The order of the levels of a donor with a Gaussian central cell

In the continuum in three dimensions, H = −½∇² + V(r) in atomic units, with V(r) = −1/r − 0.5e^(−r²). A level's label starts with its number of radial nodes plus ℓ + 1. In what order do the lowest levels come, and how short a proof does each step have?

Bounds are rounded outwards (lower ones down, upper ones up), and each staircase's heights away from the curve that it bounds, sometimes with an extra margin. Gaps between levels come from the printed numbers.

At a fixed energy ε, w = √r times the radial function obeys w″ = Qw in the variable ln r, with Q = (ℓ + ½)² + 2r²(V − ε). By Sturm's theorem its zeros count the sector's levels below ε, and raising Q can only remove zeros. So a staircase above Q can prove that one level is below ε, and a staircase below Q that the next is above. The table lists consecutive levels from a validated integration, with the running number of states, not counting spin. It then gives the gap to the next level, between the middles of their intervals and relative to the lower one's binding energy, a separating ε, and the fewest steps found for the two staircases, with at most 60 each and round radii.

level | E between | states | gap | ε | steps
1s | −0.6568 and −0.6567 | 1 | 79% | −0.3 | 5 + 4
2s | −0.13756 and −0.13755 | 2 | 6.2% | – | none found
2p | −0.12905 and −0.12904 | 5 | 54% | −0.09 | 6 + 7
3s | −0.05905 and −0.05904 | 6 | 3.7% | – | none found
3p | −0.05688 and −0.05687 | 9 | 2.3% | – | none found
3d | −0.05558 and −0.05557 | 14 | 41% | −0.049 | 9 + 7
4s | −0.032686 and −0.032685 | 15 | 2.6% | – | none found
4p | −0.031822 and −0.031821 | 18 | 1.8% | – | none found
4d | −0.031264 and −0.031263 | 23 | – | – | –

On a step of height ±k², let a be k times its length in ln r. Then y = w′/w becomes k(y + k tanh a)/(k + y tanh a) for +k², and k(y − k tan a)/(k + y tan a) for −k². A finite first step starts w at y = k, and the last step adds a zero if it's entered with y < −k. A wall is an infinitely high step, which starts w at zero or ends the count. Each row gives the radius where a step ends, its height (proved in interval arithmetic), a, the new y and the zeros so far. The proof itself uses unrounded a and y.

For 1s < −0.3, Q = 0.25 − 2r + 0.6r² − r²e^(−r²), and a staircase above Q must give at least one zero:
r | height | a | y | zeros
0.32 | 0.26 | – | 0.5099 | 0
0.66 | −0.42 | 0.4692 | 0.1297 | 0
2.4 | −1.09 | 1.348 | −2.891 | 0
5 | 5.26 | 1.683 | 4.253 | 1
∞ | wall | – | – | 1

For 2s > −0.3, Q = 0.25 − 2r + 0.6r² − r²e^(−r²), and a staircase below Q must give at most one zero:
r | height | a | y | zeros
0.093 | 0.06 | – | 0.2449 | 0
0.35 | −0.49 | 0.9277 | −0.4698 | 0
3.9 | −1.66 | 3.106 | −0.4187 | 1
∞ | 1.57 | – | k ≈ 1.253 | 1

For 2p < −0.09, Q = 2.25 − 2r + 0.18r² − r²e^(−r²), and a staircase above Q must give at least one zero:
r | height | a | y | zeros
1.1 | 2.26 | – | 1.503 | 0
2.15 | −0.09 | 0.2010 | 0.7135 | 0
3.2 | −1.26 | 0.4464 | 0.1351 | 0
7.9 | −2.3 | 1.371 | −5.098 | 0
14 | 9.54 | 1.767 | 3.922 | 1
∞ | wall | – | – | 1

For 3s > −0.09, Q = 0.25 − 2r + 0.18r² − r²e^(−r²), and a staircase below Q must give at most two zeros:
r | height | a | y | zeros
0.096 | 0.05 | – | 0.2236 | 0
0.28 | −0.37 | 0.6511 | −0.1874 | 0
0.6 | −1.14 | 0.8137 | −1.618 | 0
2.5 | −3.64 | 2.723 | −0.5580 | 1
10 | −5.31 | 3.194 | −0.6888 | 2
13.5 | −1.76 | 0.3981 | −1.595 | 2
∞ | 6.05 | – | k ≈ 2.460 | 2

For 3d < −0.049, Q = 6.25 − 2r + 0.098r² − r²e^(−r²), and a staircase above Q must give at least one zero:
r | height | a | y | zeros
2.95 | 6.26 | – | 2.502 | 0
4.6 | 1.21 | 0.4887 | 1.478 | 0
6.1 | −0.87 | 0.2632 | 0.8593 | 0
7.9 | −2.3 | 0.3921 | 0.1880 | 0
12.5 | −3.43 | 0.8498 | −1.721 | 0
15.5 | −1.2 | 0.2356 | −3.185 | 0
19.5 | 4.52 | 0.4881 | −6.905 | 0
30 | 34.46 | 2.529 | 6.871 | 1
∞ | wall | – | – | 1

For 4s > −0.049, Q = 0.25 − 2r + 0.098r² − r²e^(−r²), and a staircase below Q must give at most three zeros:
r | height | a | y | zeros
0.1 | 0.04 | – | 0.2000 | 0
0.285 | −0.39 | 0.6541 | −0.2238 | 0
0.62 | −1.22 | 0.8585 | −1.964 | 0
2.75 | −4.52 | 3.167 | −2.066 | 1
17.5 | −9.96 | 5.840 | −0.4347 | 3
23 | −4.74 | 0.5950 | −2.206 | 3
∞ | 6.09 | – | k ≈ 2.468 | 3